Is there a gap in a four-state chain with the moves 02 ↔ 11 and 13 ↔ 22?

Each site of an infinite chain has the states |0⟩, |1⟩, |2⟩, |3⟩, and H = Σhᵢ, where hᵢ acts on 2 consecutive sites as P₁ + 2P₂ + P₃, with orthogonal projectors on
P₁: 3|02⟩ − |11⟩
P₂: 3|13⟩ − 2|22⟩
P₃: |10⟩
Bound Δ, the infimum of the positive spectrum over all finite defects and domain walls between zero-energy states.

All bounds are rounded outwards (lower ones down, upper ones up). The percentage width comes from the printed bounds.

The moves conserve the count N(1) + 2N(2) + 3N(3). Up to period 3, the repeating patterns on which no term acts are 0, 3, 03, 12, 23, 003, 012, 032, 033, 123 and 233.

Upper bounds. H maps a finite defect in such patterns only to other shapes and positions of it, and any positive level among these is at least Δ. A search of thousands of defects for low levels gave these examples:
- …000 1 333…, …000 22 333… and …000 112 333… form a closed class, which stays in place. On it 130H = [[180,−120,0], [−120,197,−39], [0,−39,13]]. Here there is 1 zero mode, and the next level is (195 − √13585)/130 ≤ 0.6035.
- …000 2121…, …000 11 1212…, …000 102 2121… and …000 1013 1212… form a closed class, which stays in place. On it 130H = [[117,−39,0,0], [−39,26,−39,0], [0,−39,327,−120], [0,0,−120,310]]. Here the lowest level is at most 0.05111, a root of 1300x³ − 6500x² + 7197x − 351.
- …000 131 333… belongs to a closed class of 9 shapes, which stays in place. Here the lowest level is at most 0.0104541.

On 3 sites, h₁+h₂ splits the strings on which it acts into connected classes:
002 011 (and 2 more with this spectrum): [[9,−3], [−3,1]]/10, eigenvalues 0, 1
010 (and 5 more with this spectrum): 1
013 022 112: [[180,−120,0], [−120,197,−39], [0,−39,13]]/130, characteristic polynomial x(65x² − 195x + 94), eigenvalues 0, 0.603, 2.40
020 110: [[9,−3], [−3,11]]/10, characteristic polynomial 10x² − 20x + 9, eigenvalues (10 − √10)/10, (10 + √10)/10
021 102 111: [[9,0,−3], [0,19,−3], [−3,−3,2]]/10, characteristic polynomial (x − 1)(100x² − 200x + 9), eigenvalues (10 − √91)/10, 1, (10 + √91)/10
023 113 122: [[117,−39,0], [−39,193,−120], [0,−120,80]]/130, characteristic polynomial x(65x² − 195x + 121), eigenvalues 0, 0.877, 2.12
130 220 (and 3 more with this spectrum): [[18,−12], [−12,8]]/13, eigenvalues 0, 2
132 213 222: [[18,0,−12], [0,18,−12], [−12,−12,16]]/13, eigenvalues 0, 18/13, 34/13

Lower bounds. Let εₘ be the least nonzero level of m consecutive terms with open ends. Terms more than 1 apart commute, so their products are ≥ 0, and ‖h‖ ≤ 2. Squaring the block and adding its translates, as Knabe did, then gives Δ ≥ (mεₘ − 2)/(m − 1), which no length below makes positive. More flexibly, a semidefinite program makes Σᵢⱼhᵢhⱼ/(m − |i − j|) − γΣhᵢ/m + Y⊗1 − 1⊗Y ≥ 0 on the block, where Y acts on the excited states of m − 1 terms, within each class of strings that they connect. Over all translates Y cancels and only distant products are missing, so H² ≥ γH and Δ ≥ γ.
m | largest matrix | εₘ ≥ | in the class of | unknowns in Y | γ | seconds
2 | 3 | 0.0460 | 021 | 3 | fails (≈ −0.28) | 0.03
3 | 6 | 0.0137 | 0132 | 31 | 0.00861 | 0.3
4 | 9 | 0.0104 | 01313 | 212 | 0.01034 | 2
5 | 15 | 0.0104 | 001313 | 1263 | 0.0104540 | 7

What mattered at m = 5. Each version of that inequality is limited by a worst block state (uncertified), whose products at distance 0, 1, … add up to about the best γ, in units of its energy. With Y = 0 it has 23, 48, 27, 2, <1% of its energy on successive terms (averaged over degenerate states), whereas Y forces equal shares.
version | % of its energy in the leading parts of h | products by distance | γ
Y = 0 | P₁: 51, P₃: 46, P₂: 3 | 1.030, −1.275, 0.002, 0.0001, ≈0 | none
no products beyond distance 1 | P₁: 55, P₃: 35, P₂: 10 | 1.100, −1.171 | none
full | P₁: 51, P₃: 47, P₂: 2 | 1.0228, −1.0139, 0.0014, 0.0001, ≈0 | 0.0104540

So 0.0104540 ≤ Δ ≤ 0.0104541, a width of under 0.001% of the upper bound.